Delsarte–Yudin bounds for 45 quaternionic lines on ℍP² with the image-screened repulsion 1/r − 1/√(r² + 0.64)

N = 45 lines in quaternionic 3-space act as classical particles. Unit vectors x and y have the distance r = √(1 − |⟨x,y⟩|²). The energy E sums 1/r − 1/√(r² + 0.64) over all 990 pairs, and E₀ is its minimum.

Bounds are rounded outwards (lower ones down, upper ones up). Gaps come from the printed bounds.

Write 1/r − 1/√(r² + 0.64) as f(t), with t = |⟨x,y⟩|². The zonal polynomials of ℍP² are P₁ = (3t − 1)/2, P₂ = (28t² − 21t + 3)/10, P₃ = (30t³ − 36t² + 12t − 1)/5, P₄ = (99t⁴ − 165t³ + 90t² − 18t + 1)/7, … By the addition theorem, each structure factor S_k = 1 + (2/45) Σ_pairs P_k(t) is a sum of squares. For h = Σ c_k P_k,
E = 1012.5 c₀ − 22.5 h(1) + Σ_pairs (f − h) + 22.5 Σ_(k≥1) c_k S_k,
so E₀ ≥ 1012.5 c₀ − 22.5 h(1) if h ≤ f and c₁, c₂, … ≥ 0.

Where should h touch f? The uniform moments are ⟨t^j⟩ = 1/3, 1/7, 1/14, 5/126, … If S₁ to S_m vanished, a particle's 44 partners would have Σ t^j = 45⟨t^j⟩ − 1 = 14, 38/7, 31/14, 11/14, … up to j = m. Rule m, the Gauss or Radau quadrature for these sums, puts w partners at each root t of a polynomial. As f's derivatives are nonnegative, its Hermite interpolant there is an h ≤ f. Each has c_k ≥ 0, and proves E₀ ≥ 22.5 Σ w f. The last column is the rule's own 1 + Σ w P_(m+1)(t), which no real configuration can make negative. All entries are calculated from the unrounded t and w.
m | polynomial | t (w) | f(t) | lower bound | S_(m+1)
1 | 22t − 7 | 7/22 (44) | 0.3413 | 337.8 | −2.7
2 | t(49t − 19) | 0 (7.89), 0.388 (36.11) | 0.2191, 0.3844 | 351.19 | −0.66
3 | 28t² − 14t + 1 | 0.086 (12.83), 0.414 (31.17) | 0.2439, 0.4029 | 352.981 | 1.8
At m = 4, the rule has a root outside (0, 1). Rule 3 has S₅ = 1.2, S₆ = 0.53, S₇ = 1.2, S₈ = 1.1, S₉ = 0.96, and nothing negative up to k = 16, so by duality those degrees add nothing.

For an explicit h of degree 3, round the nodes to 0.1, 0.1, 0.4, 0.4 (doubled where h is tangent). Calculated unrounded and shown to 6 decimals, f's divided differences are
order 0: 0.24827, 0.24827, 0.392968, 0.392968
order 1: 0.323976, 0.482328, 0.713721
order 2: 0.527839, 0.771311
order 3: 0.811575
h = 0.24827 + 0.323976(t − 0.1) + 0.527839(t − 0.1)² + 0.811575(t − 0.1)²(t − 0.4)
= 0.217904 + 0.29145t + 0.040894t² + 0.811575t³
= 0.378866 + 0.485272 P₁ + 0.362423 P₂ + 0.135262 P₃.
Here f − h = (t − 0.1)²(t − 0.4)² f⁽⁴⁾(ξ)/24 ≥ 0, h(1) = 1.361823 and E₀ ≥ 352.96.

The best of 1000 numerical descents has, numerically, 12 kinds of site, with t from 0 to 0.491. Its verified energy gives 352.981 ≤ E₀ ≤ 353.417. Random positions average 384.45, so the correlation energy (the amount that the upper bound saves) is 31.03. Relative to the correlation energy, the gap is 50% at degree 1, 7.2% at 2 and 1.4% at 3.

Of the remaining gap of 0.436, Σ (f − h) supplies 57.2% (all shares are uncertified, and from unrounded values). Here the trial's pairs are assigned to the relaxed optimum's nearest shell in t:
r | partners, relaxed | partners, trial | share of gap
0.766 | 31.2 | 31.82 | 38.8%
0.956 | 12.8 | 12.18 | 18.4%
The S_k supply 42.8%. Forbidding P_k at degree 3 adds the last column to the relative gap. A 0 means zero within the solvers' tolerance.
k | c_k | relaxed S_k | trial S_k | share of gap | loss
1 | 0.488 | 0 | 5.8×10⁻⁶ | under 0.1% | 342%
2 | 0.367 | 0 | 0.0073 | 13.8% | 49%
3 | 0.137 | 0 | 0.041 | 29.0% | 5.8%

No slack term can exceed the gap, so a ground state has every r ≥ 0.39 (by interval bounds on the last f − h; the trial's least is 0.713) and S₁ ≤ 0.436/(22.5c₁) ≤ 0.040.